Ising network of seven spins with a uniform cavity mode

With Pauli matrices X, Y, Z, and no cut-off on the quanta, whose energy is the unit,
H = h + a†a + gV(a + a†), g = 0.3,
h = 0.5(X₁ + X₂ + X₃ + X₄ + X₅ + X₆ + X₇) + 0.5(Z₁Z₂ + Z₂Z₃ + Z₂Z₆ + Z₂Z₇ + Z₃Z₄ + Z₃Z₅ + Z₄Z₅ + Z₅Z₆),
V = Z₁ + Z₂ + Z₃ + Z₄ + Z₅ + Z₆ + Z₇.
Enclose the lowest energy E.

Bounds are rounded outwards (lower ones down, upper ones up). Gaps come from the printed numbers.

h has the lowest level −4.498. With |A|² = A†A, dropping |a + gV|² leaves h − 0.09V² ≥ −4.987, where
V² = 7 + 2(Z₁Z₂ + Z₁Z₃ + Z₁Z₄ + Z₁Z₅ + Z₁Z₆ + Z₁Z₇ + Z₂Z₃ + Z₂Z₄ + Z₂Z₅ + Z₂Z₆ + Z₂Z₇ + Z₃Z₄ + Z₃Z₅ + Z₃Z₆ + Z₃Z₇ + Z₄Z₅ + Z₄Z₆ + Z₄Z₇ + Z₅Z₆ + Z₅Z₇ + Z₆Z₇).
The bound ignores the commutators
C = [h, V] = −i(Y₁ + Y₂ + Y₃ + Y₄ + Y₅ + Y₆ + Y₇),
D = [V, C] = −2(X₁ + X₂ + X₃ + X₄ + X₅ + X₆ + X₇),
C†C = 7 + 2(Y₁Y₂ + Y₁Y₃ + Y₁Y₄ + Y₁Y₅ + Y₁Y₆ + Y₁Y₇ + Y₂Y₃ + Y₂Y₄ + Y₂Y₅ + Y₂Y₆ + Y₂Y₇ + Y₃Y₄ + Y₃Y₅ + Y₃Y₆ + Y₃Y₇ + Y₄Y₅ + Y₄Y₆ + Y₄Y₇ + Y₅Y₆ + Y₅Y₇ + Y₆Y₇).

Eigenstates have ⟨[H, Va]⟩ = ⟨(C − V)a − gV²⟩ = 0. Adding cg times this and its adjoint turns the square into |a + g(1 − c)V − gcC|², and leaves h − g²[(1 + c²)V² − c(1 − c)D + c²C†C]. Its lowest level, a lower bound on E for any c, is at least −4.924 at c = 0.1, −4.909 at 0.15, −4.905 at 0.2, −4.912 at 0.25 and −4.931 at 0.3 (near the best of eleven values tried, 40 ms in all). For c = 0.2 the operator is
h − 0.0936V² + 0.0144D − 0.0036C†C = −0.6804 + 0.4712(X₁ + X₂ + X₃ + X₄ + X₅ + X₆ + X₇) − 0.0072(Y₁Y₂ + Y₁Y₃ + Y₁Y₄ + Y₁Y₅ + Y₁Y₆ + Y₁Y₇ + Y₂Y₃ + Y₂Y₄ + Y₂Y₅ + Y₂Y₆ + Y₂Y₇ + Y₃Y₄ + Y₃Y₅ + Y₃Y₆ + Y₃Y₇ + Y₄Y₅ + Y₄Y₆ + Y₄Y₇ + Y₅Y₆ + Y₅Y₇ + Y₆Y₇) + 0.3128(Z₁Z₂ + Z₂Z₃ + Z₂Z₆ + Z₂Z₇ + Z₃Z₄ + Z₃Z₅ + Z₄Z₅ + Z₅Z₆) − 0.1872(Z₁Z₃ + Z₁Z₄ + Z₁Z₅ + Z₁Z₆ + Z₁Z₇ + Z₂Z₄ + Z₂Z₅ + Z₃Z₆ + Z₃Z₇ + Z₄Z₆ + Z₄Z₇ + Z₅Z₇ + Z₆Z₇).

The adiabatic bound works with the coordinate q = (a + a†)/2 instead. The zero-point energy of an oscillator of frequency κ gives a†a ≥ (1 − κ²)q² − (1 − κ)/2, and what is left can be minimized at each q. The lowest level of h + 0.6qV is concave in q, so it lies above its chords, and its slope is at most 4.2 in size. At q = 0, ±0.4, …, ±2.8 it is at least −4.499, −4.833, −5.368, −6.002, −6.714, −7.511, −8.427, −9.493. With κ = 0.3 the worst piece is −4.1 − 1.585q + 0.91q² − 0.35, at q ≈ 0.871, so E ≥ −5.141. A finer and wider grid gives −5.134 at κ = 0.35, and a coherent state at q = 0.7 gives E ≤ −4.732.

Ritz gives −4.710 with 1 quantum, −4.787 with 2, −4.8223 with 4 and −4.8248319 with 8. From below, E ≥ x if every 128×128 pivot Fₙ = h + n − x − (n + 1)g²VFₙ₊₁⁻¹V is positive, where a completed square shows Fₙ ≥ n/2 for large n. With that and Ritz at 27 quanta, E is in [−4.8248359, −4.8248358] (0.3 s). Relative to the shift from h's level (≈ 0.327) the gaps are 50% (square), 25% (commutator) and 95% (adiabatic).

uncertified means | h | V² | D | C†C
lowest level at c = 0 | −4.35 | 7.04 | 9.58 | 7.22
at c = 0.2 | −4.33 | 7.21 | 9.04 | 7.30
Ritz state, with ⟨a†a⟩ ≈ 0.42 | −4.27 | 6.96 | 8.37 | 8.76

As g varies, with the lower bounds on the left:
g | square | commutator (c) | adiabatic (κ) | E | coherent state
0.075 | −4.523 | −4.517 (0.2) | −4.559 (0.9) | [−4.513, −4.512] | −4.498
0.15 | −4.599 | −4.576 (0.2) | −4.688 (0.75) | [−4.557, −4.556] | −4.499
0.225 | −4.743 | −4.692 (0.2) | −4.870 (0.55) | [−4.649, −4.648] | −4.559
0.3 | −4.987 | −4.905 (0.2) | −5.134 (0.35) | [−4.825, −4.824] | −4.732
0.45 | −6.781 | −6.738 (0.05) | −7.002 (0.05) | [−6.570, −6.569] | −6.500
0.6 | −13.924 | −13.916 (0.02) | −14.369 (0) | [−13.875, −13.874] | −13.861